Extending a lower bound as orbitals are added: 5 electrons in 5 orbitals of the radical cation of oxamide with its O6–C4–N5–H9 dihedral at 0°

C₂H₄N₂O₂⁺, the radical cation of oxamide (SMILES NC(=O)C(N)=O, with its heavy atoms numbered from the left), with its O6–C4–N5–H9 dihedral at 0°. Bond lengths in Å: C2–O3, C4–O6 1.18; C2–C4 1.79; C4–N5 1.29. We keep 5 electrons in 5 localized ROHF/6-31G orbitals of the doublet, and freeze the other 40. Filled in the mean field: 1 = π(C2–O3), 2 = π(C4–N5). Half filled: 3 = sp(C2) − p(O3) + sp(C4) + p(O6). Empty: 4 = outer π(C2–O3), 5 = outer p(N5). Outer orbitals lie beyond the valence shells.

Let a_p and b_p remove an up and a down electron from orbital p, and E_pq = a_p†a_q + b_p†b_q. Then H = Σ h_pq E_pq + ½ Σ (pq|rs) (E_pq E_rs − δ_qr E_ps) is defined by these rounded integrals, with h_pq = h_qp and (pq|rs) = (qp|rs) = (rs|pq). Any others are set to zero. That can drop small repulsion integrals. With that and the rounding, this H is only a model of the active space. Energies are in millihartree.
h11 = −2187, h22 = −2025, h33 = −1826, h44 = −718, h55 = −882, h13 = 35, h14 = 123, h25 = 169, h34 = −81
(11|11) = 534, (11|22) = 227, (11|33) = 393, (11|44) = 482, (11|55) = 211, (22|22) = 578, (22|33) = 254, (22|44) = 205, (22|55) = 510, (33|33) = 395, (33|44) = 345, (33|55) = 230, (44|44) = 502, (44|55) = 196, (55|55) = 484
(13|13) = 128, (14|14) = 77, (23|23) = 3, (25|25) = 99, (34|34) = 46
(11|13) = −92, (11|14) = −94, (11|25) = −12, (11|34) = 59, (22|13) = 34, (22|14) = 3, (22|25) = −122, (22|34) = 4, (33|13) = −10, (33|14) = −60, (33|25) = −24, (33|34) = 33, (44|13) = −136, (44|14) = −81, (44|25) = −7, (44|34) = 64, (55|13) = 24, (55|14) = 3, (55|25) = −96, (55|34) = 4
(13|14) = 44, (13|25) = −10, (13|34) = −50, (14|34) = −51

We have numbered the empty orbitals roughly in order of falling occupation, from a preliminary diagonalization of the whole active space. We begin with orbitals 1 to 4, dropping every term of H that has another, and then bring back orbital 5. H, E₀, the operators and the sums over orbitals always refer to the orbitals kept so far.

E₀ is the lowest energy of this finite-basis H for 5 electrons with total spin 1/2. ⟨H⟩ is linear in the moments γ_pq = ⟨E_pq⟩ and Γ(pq|rs) = ⟨E_pq E_rs⟩ − δ_qr γ_ps, the spin-free one- and two-electron reduced density matrices (RDMs). As H is real, we can take the state to be real, with γ_pq = γ_qp and Γ(pq|rs) = Γ(rs|pq) = Γ(qp|sr). Minimizing ⟨H⟩ over all values of the moments that meet a chosen set of necessary conditions is a semidefinite program, and gives a lower bound (the variational 2-RDM method, or bootstrap).

Our operators are the excitations E_pq, the triplet excitations M_pq = √6 b_p†a_q, the singlet pairs S_pq = b_q a_p + b_p a_q, the triplet pairs T_pq = √6 a_q a_p, the hole pairs S† and T†, and c_p = √2 a_p and c†. The square roots only clear fractions. Averaging a state over all directions of its spin leaves γ and Γ unchanged, so we always do so, for trial states too. Then γ and Γ determine the averages of our operators' products. Normal ordering gives
⟨E_pq†E_rs⟩ = δ_pr γ_qs + Γ(qp|rs)
⟨M_pq†M_rs⟩ = 3δ_pr γ_qs − Γ(qp|rs) − 2Γ(qs|rp)
⟨S_pq†S_rs⟩ = Γ(pr|qs) + Γ(ps|qr)
⟨T_pq†T_rs⟩ = Γ(pr|qs) − Γ(ps|qr)
For holes, add 2δ_pq w_rs + 2δ_rs w_pq − δ_ps w_rq − δ_rq w_ps to each Γ(pq|rs), where w = δ − γ.

The N-representability conditions that we impose are:
- Sum rules, two for the number of electrons and one for the total spin: Σ γ_pp = 5, Σ_r Γ(pq|rr) = 4γ_pq and Σ Γ(pq|qp) = −4.
- Box bounds: 0 ≤ γ_pp ≤ 2, 0 ≤ Γ(pp|qq) ≤ 4, and any other γ is within ±1 and Γ within ±2.
- ⟨A†A⟩ ≥ 0 for each single operator A above.
- The square O†O has ⟨O†O⟩ ≥ 0 for every real combination O of the operators in a chosen basis, so that their moment matrix ⟨A†B⟩ is positive semidefinite. It has a block for each type of operator, and the constant 1 counts as type E. Complete blocks give the P (S, T), Q (S†, T†) and G (E, M) conditions.

This H is small enough to diagonalize, so we do that first. To make a trial state, we take the main kets of the exact lowest state, and optimize and round their amplitudes. This trial state, which we don't normalize, gives an upper bound. In its kets, pq creates the singlet pair a_p†b_q† + a_q†b_p†, pp creates a_p†b_p†, and a lone p creates a_p†.
ψ = 200|11 22 3⟩ − 6|22 44 3⟩ + 5|22 33 4⟩ − 4|22 34 1⟩ − 4|22 44 1⟩ + 3|13 22 4⟩
Its energy is U ≈ −7073.952, and its correlation energy, counted from its first ket, is 7.0. The orbitals hold 1.99, 2.00, 1.00 and 0.01 electrons. By the gap we mean U minus the lower bound, and by a gain or loss a rise or fall of the lower bound. We also solve with complete blocks beforehand, and use that bound and E₀ to judge our progress and decide when to stop.

We start with the operators that come nearest to annihilating ψ, those whose ⟨A†A⟩ in ψ is under 0.7 times its average over all states with this number and spin:
Block E: E12, E13, E14, E21, E23, E24, E33, E34, E44
Block M: all but M31, M32, M33, M41, M42 and M43
Block S: S14, S24, S33, S34, S44
Block S†: all but S34† and S44†
Block T: T14, T24, T34
Block T†: all but T34†
Block c: c4
Block c†: c1†, c2†
The bound is then −7802.

At each step we look for single operators or small groups that would rule out the current minimizer, and shortlist them, mainly by cheap estimates that use ψ. We try each candidate by solving again, and keep the one that raises the bound most per operator. Those that we show or work through are picked afterwards: the winner, and a sample that favours large gains and violations. Choices are made before rounding, and ties or very near ties are broken arbitrarily. Gains, losses and computed bounds follow from the rounded gaps, so a very small gain or loss shows as zero. Moments, matrix entries, weights and other diagnostics are each rounded from unrounded values, so they can disagree in the last digits, or show as zero when small. Numbers are computed in floating point unless they are called proved. Proved bounds are rounded outwards, and the windows between them come from the printed numbers, as do percentages. By the minimizer we mean the optimal moments, taken near their analytic centre if they aren't unique.

In tables, O combines the new operators, and perhaps some already in the basis, so that its square has a negative average at the minimizer.

Steps 1 to 4, showing only what we keep:
step | gap | add | O | ⟨O†O⟩ | in ψ | gain
1 | 728 | E41 | E13 − E34 + E41 | −6.0 | 1.9 | 513
2 | 214.8 | E31 | E34 − 0.8 E31 | −2.6 | 0.55 | 200.1
3 | 14.65 | E43 | E13 + 0.7 E14 − 0.3 E43 | −0.064 | 0.059 | 8.32
4 | 6.33 | M41 | M14 − 0.07 M41 | −0.022 | 0.016 | 2.99

The dual solution is a certificate: it writes ⟨H⟩ as the bound plus nonnegative terms, such as weighted squares. A term's slack is its value in ψ, so the slacks add up to the gap and show where the bound, or ψ, falls short. In a tight certificate, an operator's square can therefore have a large weight only if the operator nearly annihilates ψ. A certificate's split into squares isn't unique, so squares that we quote in different places can come from different splits.

Step 5. The gap is 3.34. We try 17 candidates, and show 11.
Slack in each block or other part of the certificate, leaving out any that rounds to zero: E 1.53, M 1.42, S 0.02, S† 0.15, T 0.16, T† 0.06.
Terms with most slack, taking at most one from each block: the square of M14 − 0.71 M34 + 0.12 M13 + 0.1 M11 + … with weight 114 has 1.4; the square of E14 − 0.92 E34 + 0.51 E13 − 0.19 E44 + … with weight 299 has 1.2.
(a) The minimizer has Γ(11|44) = 0.0049 (0.0026 in ψ) and Γ(13|14) = −0.038 (−0.025 in ψ; coefficient 88 in ⟨H⟩, counting every term with this moment). For A = M14, B = M31 and C = M41,
⟨A†A⟩ = 3γ44 − 2Γ(11|44) − Γ(14|41) = 0.0105
⟨A†B⟩ = −3Γ(13|14) = 0.114, ⟨B†B⟩ = 3γ11 − 2Γ(11|33) − Γ(13|31) = 2.98
⟨A†C⟩ = −3Γ(14|14) = 0.211, ⟨B†C⟩ = −2Γ(11|34) − Γ(13|41) = 0.03, ⟨C†C⟩ = 3γ11 − 2Γ(11|44) − Γ(14|41) = 5.96
So O = A − 0.04B − 0.04C has ⟨O†O⟩ = −0.0011, against 0.0061 in ψ.
Adding M31 gains 0.76.
(b) The minimizer has Γ(14|34) = 0.040 (0.020 in ψ; coefficient −102 in ⟨H⟩) and Γ(34|44) = 0.0001 (0.0018 in ψ; coefficient 128 in ⟨H⟩). For A = S34, B = S44, C = S13 and D = S11,
⟨A†A⟩ = Γ(33|44) + Γ(34|43) = 0.005
⟨A†B⟩ = 2Γ(34|44) = 0.0001, ⟨B†B⟩ = 2Γ(44|44) = 0.009
⟨A†C⟩ = Γ(13|34) + Γ(14|33) = 0.070, ⟨B†C⟩ = 2Γ(14|34) = 0.079, ⟨C†C⟩ = Γ(11|33) + Γ(13|31) = 1.00
⟨A†D⟩ = 2Γ(13|14) = −0.08, ⟨B†D⟩ = 2Γ(14|14) = −0.14, ⟨C†D⟩ = 2Γ(11|13) = −0.01, ⟨D†D⟩ = 2Γ(11|11) = 3.96
So O = A + B − 0.1C + 0.05D has ⟨O†O⟩ = −0.018, against 0.0009 in ψ.
Adding S11 and S13 gains 1.72, and separately they gain 0.00 and 0.18.
Gains from other candidates: the constant → 0.26; M31 and M33 → 1.22; M31, M33 and M43 → 2.29; M31 and M43 → 1.28; M43 → 0.48; S13 → 0.18; S34† → 0.36; S44† → 0.15; T13 → 0.25.
We keep S11 and S13. To see why S44 and S11 go together, note that S44|22 44 3⟩ = S11|11 22 3⟩. These kets have amplitudes −6 and 200 in ψ, so they cancel in S44 + 0.03 S11. Its square averages to 0.0016 in ψ, against 0.0052 for S44 alone. The new certificate has S11 in the square of S34 + 0.9 S44 − 0.09 S13 + 0.05 S11 + …, with weight 242, and its cross terms with S11 supply 43 of the coefficient 77 of Γ(14|14) in ⟨H⟩.

Step 6. The gap is 1.624. We try 10 candidates, and show 9.
Terms with most slack: the square of E13 − 0.26 E34 − 0.17 E44 − 0.08 E43 + … with weight 233 has 0.45; the square of M14 − 0.84 M34 − 0.67 M44 + 0.21 M11 + … with weight 38 has 0.38.
add | O | ⟨O†O⟩ | in ψ | gain
1 | E14 − 0.6 E34 + 0.4 E33 + 0.08 E31 + 0.04 E41 − 0.4 | −0.0012 | 0.0012 | 0.148
E11 | E14 − 0.8 E34 + 0.4 E33 − 0.2 E11 + 0.1 E31 + 0.04 E41 | −0.0022 | 0.0017 | 0.221
E11, E22 | E14 − 0.8 E34 − 0.52 E11 + 0.52 E22 + 0.1 E31 + 0.04 E41 | −0.0040 | 0.0027 | 0.339
E22 | E14 − 0.6 E34 + 0.3 E33 − 0.15 E22 + 0.07 E31 + 0.04 E41 | −0.00049 | 0.00090 | 0.059
M31 | M14 − 0.8 M34 − 0.05 M31 − 0.04 M41 | −0.0048 | 0.0081 | 0.403
M33 | M14 + 0.05 M33 − 0.04 M41 | −0.0055 | 0.0045 | 0.540
S34† | S13† − 0.6 S11† − 0.1 S34† | −0.010 | 0.0041 | 0.412
S44† | S11† + 0.04 S44† | −0.0035 | 0.0029 | 0.315
T13 | T34 − 0.7 T14 − 0.03 T13 | −0.0033 | 0.0014 | 0.027
We keep M33. Note that M14|22 34 1⟩ = M33|11 22 3⟩ and M14|13 22 4⟩ = −M33|11 22 3⟩. In ψ, |22 34 1⟩, |13 22 4⟩ and |11 22 3⟩ have amplitudes −4, 3 and 200, so they cancel in M14 + 0.035 M33. Its square averages to 0.0082 in ψ, against 0.012 for M14 alone. The new certificate has M33 in the square of M14 + 0.79 M44 + 0.68 M34 + 0.04 M33 + …, with weight 77.

Steps 7 and 8, showing only what we keep:
step | gap | add | O | ⟨O†O⟩ | in ψ | gain
7 | 1.084 | M31 | M14 − 0.4 M34 − 0.04 M31 + 0.04 M33 − 0.04 M41 | −0.0036 | 0.0024 | 0.445
8 | 0.639 | M43 | M14 + 0.04 M33 − 0.034 M41 − 0.02 M31 + 0.02 M43 | −0.00055 | 0.00029 | 0.266

With 9 operators added, the gap is 0.373. We stop here, and accept this gap against the 0.121 that complete blocks would leave. We try removing each operator in turn, and drop 15 that add little. We keep these, with a gap of 0.373:
Block E: all but the constant, E11, E12, E22, E32 and E42
Block M: all but M12, M21, M22, M23, M24, M32 and M42
Block S: all but S12, S22, S23 and S24
Block S†: all but S34† and S44†
Block T†: T12†, T23†, T24†

The sum-of-squares certificate for the conditions that we chose, rounded to rational numbers and verified in exact arithmetic, proves E₀ ≥ −7074.326.

With the trial state, we have proved −7074.326 ≤ E₀ ≤ −7073.951, a window of 0.375, or 5.4% of ψ's correlation energy. Our earlier diagonalization gave E₀ ≈ −7073.966, so the lower bound is off by 0.360 and the upper by 0.015.

Now bring back orbital 5, outer p(N5). That can lower E₀, so the last lower bound need not hold.

As before, we first diagonalize H, solve with complete blocks, and make a trial state:
ψ = 500|11 22 3⟩ − 24|11 55 3⟩ − 14|22 44 3⟩ + 13|22 33 4⟩ − 10|22 44 1⟩ − 9|22 34 1⟩ + 8|13 22 4⟩ − 3|25 33 1⟩
Its energy is U ≈ −7078.748, and its correlation energy, counted from its first ket, is 11.7. The orbitals hold 1.99, 2.00, 1.00, 0.00 and 0.00 electrons, each rounded separately.

With the basis that we have, the bound is −8225.

No operator in the basis acts on the new orbital yet. So for as long as box bounds account for over 30% of the gap, we try whole classes of operators that do, and keep the class that gains most per operator if it closes at least a fifth of the gap. The gap is 1146.
Slack by part: box bounds 1138, single operators 2, E 1, M 2, S† 3.
Terms with most slack: 160(2 − Γ(22|25)) has 319; 108(2 − Γ(25|55)) has 215.
The off-diagonal moments that lower the minimizer's energy most, relative to ψ, are Γ(22|25) = 2 (0.00 in ψ; coefficient −244 in ⟨H⟩), Γ(25|55) = 2 (0.00 in ψ; coefficient −192 in ⟨H⟩) and Γ(25|25) = −2 (−0.10 in ψ; coefficient 99 in ⟨H⟩).
add | gain
E15, E25, E35, E45 | 292
E15, E25, E35, E45, E51, E52, E53, E54, E55 | 696
E51, E52, E53, E54 | 229
M15, M25, M35, M45 | 0
M15, M25, M35, M45, M51, M52, M53, M54, M55 | 514
M51, M52, M53, M54 | 0
S15, S25, S35, S45, S55 | 215
S15†, S25†, S35†, S45†, S55† | 821
T15, T25, T35, T45 | 0
T15†, T25†, T35†, T45† | 0
We keep S15†, S25†, S35†, S45† and S55†.

The gap is 325.
Terms with most slack: 136(1 − γ25) has 136; 24(2 − Γ(25|33)) has 48; 20(2 − Γ(13|52)) has 40.
Off the diagonal, the energy is lowered most by Γ(25|55) = 1.38 (0.00 in ψ; coefficient −192 in ⟨H⟩), Γ(22|25) = 0.97 (0.00 in ψ; coefficient −244 in ⟨H⟩), Γ(25|33) = 2 (0.00 in ψ; coefficient −48 in ⟨H⟩) and Γ(13|52) = 2 (0.00 in ψ; coefficient −20 in ⟨H⟩).
add | gain
E15, E25, E35, E45 | 141
E15, E25, E35, E45, E51, E52, E53, E54, E55 | 319
E51, E52, E53, E54 | 124
M15, M25, M35, M45 | 221
M15, M25, M35, M45, M51, M52, M53, M54, M55 | 296
M51, M52, M53, M54 | 118
S15, S25, S35, S45, S55 | 168
T15, T25, T35, T45 | 0
T15†, T25†, T35†, T45† | 233
We keep T15†, T25†, T35† and T45†.

Steps 1 to 3, showing only what we keep:
step | gap | add | O | ⟨O†O⟩ | in ψ | gain
1 | 91.6 | E25 | E25 + E44 | −2.1 | 0.01 | 59.8
2 | 31.8 | E55 | E25 − E55 | −0.42 | 0.014 | 22.2
3 | 9.58 | E52 | E25 − 0.6 E55 + 0.1 E52 | −0.022 | 0.0089 | 3.77

Step 4. The gap is 5.81. We try 23 candidates.
Terms with most slack: the square of S11† − 0.86 S13† − 0.53 S14† + 0.34 S33† with weight 56 has 0.8; the square of E25 − 0.39 E13 − 0.34 E55 + 0.27 E44 + … with weight 252 has 0.8.
Off the diagonal, the energy is lowered most by Γ(25|25) = −0.14 (−0.10 in ψ; coefficient 99 in ⟨H⟩), Γ(13|22) = −0.04 (0.00 in ψ; coefficient 68 in ⟨H⟩), Γ(13|34) = 0.076 (0.051 in ψ; coefficient −100 in ⟨H⟩) and Γ(14|14) = −0.085 (−0.056 in ψ; coefficient 77 in ⟨H⟩).
As a check, we then solve for each operator not yet in block E, with these gains: the constant → 0.37; E11 → 0.65; E12 → 0.03; E15 → 0.00; E22 → 0.42; E32 → 0.00; E35 → 0.01; E42 → 0.00; E45 → 0.00; E51 → 0.00; E53 → 0.00; E54 → 0.00.
And for each not yet in block M: M12 → 0.00; M15 → 0.00; M21 → 0.00; M22 → 0.21; M23 → 0.00; M24 → 0.00; M25 → 0.00; M32 → 0.00; M35 → 0.00; M42 → 0.00; M45 → 0.00; M51 → 0.00; M52 → 0.00; M53 → 0.00; M54 → 0.00; M55 → 0.01.
And for each not yet in block S: S12 → 0.00; S15 → 0.00; S22 → 0.00; S23 → 0.00; S24 → 0.00; S25 → 0.00; S35 → 0.00; S45 → 0.00; S55 → 0.04.
And for each not yet in block S†: S34† → 1.84; S44† → 0.64.
The best of these is also the best of our candidates. We keep S34†. Note that S13†|13 22 4⟩ = 2 S34†|11 22 3⟩ and S13†|22 34 1⟩ = −S34†|11 22 3⟩. In ψ, |13 22 4⟩, |22 34 1⟩ and |11 22 3⟩ have amplitudes 8, −9 and 500, so they cancel in S13† − 0.05 S34†. Its square averages to 0.0010 in ψ, against 0.0037 for S13† alone. The new certificate has S34† in the square of S13† − 0.67 S11† + 0.62 S14† − 0.12 S34† + …, with weight 115, and its cross terms with S34† supply 36 of the coefficient 88 of Γ(13|14) in ⟨H⟩.

Step 5. The gap is 3.97. We try 24 candidates, and show 12.
(a) The minimizer has Γ(35|54) = −1.37 (0.00 in ψ; coefficient 0 in ⟨H⟩), γ44 = 0.01, γ55 = 0.01, Γ(33|44) = 0.00, Γ(34|43) = 0.00, Γ(34|55) = 0.00 and Γ(55|55) = 0. For O = M34 − M55,
⟨O†O⟩ = [3γ44 − 2Γ(33|44) − Γ(34|43)] + [3γ55 − 3Γ(55|55)] + 2[Γ(34|55) + 2Γ(35|54)] = 0.03 + 0.03 − 5.48 = −5.42, against 0.01 in ψ.
Adding M55 gains 0.00. The new minimizer satisfies this square mainly by moving Γ(35|54) from −1.37 to 0.01.
(b) The minimizer has Γ(14|14) = −0.086 (−0.056 in ψ; coefficient 77 in ⟨H⟩) and Γ(15|15) = −0.05 (0.00 in ψ; coefficient 0 in ⟨H⟩). For A = S11†, B = S44† and C = S55†,
⟨A†A⟩ = 4 − 4γ11 + 2Γ(11|11) = 0.0050
⟨A†B⟩ = 2Γ(14|14) = −0.172, ⟨B†B⟩ = 4 − 4γ44 + 2Γ(44|44) = 3.98
⟨A†C⟩ = 2Γ(15|15) = −0.10, ⟨B†C⟩ = 2Γ(45|45) = 0, ⟨C†C⟩ = 4 − 4γ55 + 2Γ(55|55) = 3.97
So O = A + 0.04B + 0.02C has ⟨O†O⟩ = −0.0048, against 0.0049 in ψ.
Adding S44† gains 0.95.
(c) The minimizer has Γ(12|24) = 0.008 (−0.002 in ψ; coefficient 0 in ⟨H⟩). For A = E24, B = E21 and C = E12,
⟨A†A⟩ = γ44 + Γ(24|42) = 0.0015
⟨A†B⟩ = γ14 + Γ(12|24) = 0.0027, ⟨B†B⟩ = γ11 + Γ(12|21) = 0.0056
⟨A†C⟩ = Γ(12|42) = −0.0016, ⟨B†C⟩ = Γ(12|12) = 0.0031, ⟨C†C⟩ = γ22 + Γ(12|21) = 0.0050
So O = A − 0.7B + 0.6C has ⟨O†O⟩ = −0.0023, against 0.0041 in ψ.
Adding E12 gains 0.00.
Gains from other candidates: the constant → 0.21; E11 → 0.22; E22 → 0.31; E35 and E45 → 0.00; M22 → 0.10; S35 and S45 → 0.00; S55 → 0.02; T13 and T34 → 0.05; T14 and T34 → 1.13.
We keep S44†, which puts a singlet pair into outer π(C2–O3). Note that S11†|22 44 3⟩ = S44†|11 22 3⟩. These kets have amplitudes −14 and 500 in ψ, so they cancel in S11† + 0.028 S44†. Its square averages to 0.0027 in ψ, against 0.0058 for S11† alone. The new certificate has S44† in the square of S13† − 0.98 S11† + 0.58 S14† − 0.04 S44† + …, with weight 106, and its cross terms with S44† supply 19 of the coefficient 77 of Γ(14|14) in ⟨H⟩.

Step 6. The gap is 3.02. We try 24 candidates, and show 9.
Off the diagonal, the energy is lowered most by Γ(25|25) = −0.122 (−0.095 in ψ; coefficient 99 in ⟨H⟩), Γ(22|25) = 0.007 (0.000 in ψ; coefficient −244 in ⟨H⟩) and Γ(13|34) = 0.066 (0.051 in ψ; coefficient −100 in ⟨H⟩).
add | O | ⟨O†O⟩ | in ψ | gain
E12 | E24 − 0.7 E21 + 0.6 E12 | −0.0021 | 0.0041 | 0.00
E22 | E14 − E33 + 0.9 E55 + 0.5 E22 | −0.032 | 0.0052 | 0.26
E35, E45 | E35 + E45 | −2.8 | 0.01 | 0.00
M22 | M22 − 0.7 M14 − 0.03 M33 + 0.02 M41 | −0.0027 | 0.0019 | 0.06
M25 | M25 − M44 | −0.27 | 0.021 | 0.00
M35, M45 | M35 − M45 | −2.8 | 0.02 | 0.00
M55 | M34 − M55 | −5.6 | 0.01 | 0.00
S55 | S34 + S55 | −0.54 | 0.013 | 0.02
T14, T34 | T14 − T34 | −0.014 | 0.0011 | 0.89
We keep T14 and T34. Since T34 takes an electron from the nearly empty outer π(C2–O3), it nearly annihilates ψ, and its square averages to only 0.0051 there. The new certificate has T34 in the square of T14 − 0.65 T34, with weight 156, and its cross terms with T34 supply −202 of the coefficient −272 of Γ(13|44) in ⟨H⟩.

Step 7. The gap is 2.128. We try 23 candidates, and show 6.
Slack by part: box bounds 0.32, single operators 0.44, E 0.43, M 0.30, S 0.10, S† 0.26, T 0.19, T† 0.09.
add | O | ⟨O†O⟩ | in ψ | gain
1 | E14 − E33 + 1 | −0.017 | 0.0038 | 0.281
E11 | E33 − 0.9 E14 − 0.7 E55 − 0.5 E11 | −0.026 | 0.011 | 0.295
M22 | M22 + 0.4 M44 − 0.2 M14 | −0.0019 | 0.0018 | 0.066
S24, S35 | S24 − S35 | −0.085 | 0.0065 | 0.000
S35, S45 | S35 + S45 | −0.83 | 0.002 | 0.000
T24, T35 | T24 − 0.9 T35 | −0.055 | 0.022 | 0.000
We keep E11, which counts the electrons in π(C2–O3). The sum E11 + E44 counts the electrons in π(C2–O3) and outer π(C2–O3) together, and that number fluctuates much less than its parts: its variance is 0.0011 in ψ, against 0.0080 for E11 alone. The new certificate has E11 in the square of E14 − 0.72 E13 − 0.68 E33 + 0.43 E44 + 0.34 E11 + …, with weight 22.

Step 8. The gap is 1.833. We try 22 candidates, and show 8.
Terms with most slack: 80Γ(55|55) has 0.37; the square of S55 with weight 40 has 0.37; the square of E25 − 0.17 E55 + 0.06 E52 + … with weight 429 has 0.29.
add | O | ⟨O†O⟩ | in ψ | gain
1 | E44 + 0.7 E11 − 0.5 E55 − 1.4 | −0.0031 | 0.0036 | 0.295
E12 | E24 + 0.4 E12 − 0.4 E21 | −0.00039 | 0.0015 | 0.001
E22 | E55 − 0.8 E44 − 0.6 E11 + 0.6 E22 | −0.0072 | 0.0022 | 0.295
M55 | M34 − M55 | −5.6 | 0.01 | 0.000
S35, S45 | S35 + S45 | −2.8 | <0.01 | 0.000
S55 | S33 − S55 | −0.35 | 0.012 | 0.014
T13 | T14 − 0.9 T34 + 0.02 T13 | −0.0011 | 0.00050 | 0.060
T13†, T14†, T34† | T14† + 0.8 T13† − 0.02 T34† | −0.0038 | 0.0013 | 0.023
We keep the constant.

Step 9. The gap is 1.538. We try 22 candidates, and show 9.
(a) The minimizer has Γ(35|54) = −1.01 (0.00 in ψ; coefficient 0 in ⟨H⟩), γ55 = 0.00, Γ(35|53) = 0.00 and Γ(45|54) = 0.00. For O = E35 + E45,
⟨O†O⟩ = [γ55 + Γ(35|53)] + [γ55 + Γ(45|54)] + 2Γ(35|54) = 0.00 + 0.00 − 2.02 = −2.02, against 0.01 in ψ.
Adding E35 and E45 gains 0.000. The new minimizer satisfies this square mainly by moving Γ(35|54) from −1.01 to 0.
(b) The minimizer has Γ(33|55) = 0.01, Γ(34|55) = 0.00 and Γ(44|55) = 0.00. For O = S35 + S45,
⟨O†O⟩ = [Γ(33|55) + Γ(35|53)] + [Γ(44|55) + Γ(45|54)] + 2[Γ(34|55) + Γ(35|54)] = 0.01 + 0.00 − 2.02 = −2.01, against less than 0.01 in ψ.
Adding S35 and S45 gains 0.000. The new minimizer satisfies this square mainly by moving Γ(35|54) from −1.01 to 0.00.
(c) The minimizer has Γ(34|43) = 0.0008 (−0.0005 in ψ; coefficient 46 in ⟨H⟩) and Γ(11|44) = 0.0016 (0.0025 in ψ). For A = T14, B = T34 and C = T13,
⟨A†A⟩ = Γ(11|44) − Γ(14|41) = 0.00275
⟨A†B⟩ = Γ(13|44) − Γ(14|43) = 0.00356, ⟨B†B⟩ = Γ(33|44) − Γ(34|43) = 0.0046
⟨A†C⟩ = Γ(11|34) − Γ(13|41) = 0.001, ⟨B†C⟩ = Γ(13|34) − Γ(14|33) = 0.057, ⟨C†C⟩ = Γ(11|33) − Γ(13|31) = 2.99
So O = A − 0.9B + 0.02C has ⟨O†O⟩ = −0.00075, against 0.00050 in ψ.
Adding T13 gains 0.044.
Gains from other candidates: E45 → 0.000; M22 → 0.054; M55 → 0.000; S15 and S35 → 0.000; S55 → 0.013; T35 and T45 → 0.000.
We keep M22, which flips the spin in π(C4–N5).

Step 10. The gap is 1.484. We try 21 candidates, and show 7.
Slack by part: box bounds 0.29, single operators 0.37, E 0.33, M 0.15, S 0.01, S† 0.20, T 0.08, T† 0.05.
add | O | ⟨O†O⟩ | in ψ | gain
E15, E35 | E15 − E35 | −0.030 | 0.0023 | 0.000
E45, E54 | E45 + E54 | −0.065 | 0.0094 | 0.000
M25 | M44 + 0.8 M25 + 0.6 M34 | −0.0033 | 0.012 | 0.012
M45, M54 | M45 − M54 | −0.18 | 0.028 | 0.000
M55 | M13 + 0.9 M55 | −0.037 | 0.0077 | 0.205
S55 | S55 − 0.9 S33 | −0.23 | 0.012 | 0.011
T15, T35 | T15 + T35 | −0.0057 | 0.021 | 0.000
We keep M55, which flips the spin in outer p(N5).

Step 11, showing only what we keep:
step | gap | add | O | ⟨O†O⟩ | in ψ | gain
11 | 1.279 | T13 | T14 − 0.9 T34 + 0.02 T13 | −0.00077 | 0.00050 | 0.044

Step 12. The gap is 1.235. We try 15 candidates, and show 6.
Terms with most slack: 62Γ(55|55) has 0.28; the square of S55 with weight 31 has 0.28; the square of E25 + 0.33 E44 + 0.29 E11 − 0.78 + … with weight 416 has 0.14.
Gains from some candidates: E35 and E54 → 0.001; E45 and E54 → 0.000; M35 and M54 → 0.000; M45 and M53 → 0.000; M45 and M54 → 0.000; S55 → 0.009.
A larger group can help where its members can't. So when progress is slow, we may also add many of a block's operators at once, and repeatedly drop those that the certificate needs least. Of the groups along the way that are small enough for one step (never over 14) and keep over 15% of the gain that the pruning starts with, we take the one that gains most per operator. Blocks that are hardly violated or lack fewer than four operators are left out. A dash means that the operators added gain too little to be worth pruning, or that pruning left no such group.
block | lowest eigenvalue if complete | missing operators | gain from all | group left by pruning | its gain | per operator
E | −0.13 | 10 | 0.034 | E15, E22, E35, E45 | 0.025 | 0.0063
M | −0.37 | 14 | 0.890 | M25, M52 | 0.888 | 0.444
S | −0.28 | 9 | 0.890 | S22, S55 | 0.884 | 0.442
We keep M25 and M52.

With 23 operators added, the gap is 0.347. We stop here, and accept this gap against the 0.314 that complete blocks would leave. We try removing each operator in turn, and drop 13 that add little. We keep these, with a gap of 0.352:
Block E: all but E12, E15, E22, E32, E35, E42, E45, E51, E53 and E54
Block M: M11, M13, M14, M22, M25, M31, M33, M34, M41, M43, M44, M52, M55
Block S: S11, S13, S14, S33, S34, S44
Block S†: all but S15†, S24†, S25†, S35†, S45† and S55†
Block T: T13, T14, T34

The sum-of-squares certificate for the conditions that we chose, rounded to rational numbers and verified in exact arithmetic, proves E₀ ≥ −7079.100. These are some of its main squares:
weight | operator | slack
541 | E25 + 0.11 E44 + 0.1 E11 − 0.3 + … | 0.035
366 | E44 + 0.97 E11 + 0.64 E33 − 2.58 + … | 0.024
362 | S14 − 0.68 S34 − 0.39 S44 + 0.05 S13 + … | 0.007
277 | M14 − 0.44 M34 − 0.31 M44 + 0.13 M13 + … | 0.095
162 | M25 + 0.11 M22 + 0.07 M55 − 0.05 M52 | 0.008
The sum E11 + E44 counts the electrons in π(C2–O3) and outer π(C2–O3) together, and that number fluctuates much less than its parts: its variance is 0.0011 in ψ, against 0.0071 for E44 alone.

With the trial state, we have proved −7079.100 ≤ E₀ ≤ −7078.748, a window of 0.352, or 3.0% of ψ's correlation energy. Our earlier diagonalization gave E₀ ≈ −7078.800, so the lower bound is off by 0.300 and the upper by 0.052.

Here is a summary, with the gaps that complete blocks would leave, alone and with the T1 and T2 conditions (⟨O†O + OO†⟩ ≥ 0 for every cubic O):
orbitals | operators kept | gap | with P, Q and G | with T1 and T2 too
4 | 37 | 0.373 | 0.121 | 0.014
5 | 47 | 0.352 | 0.314 | 0.053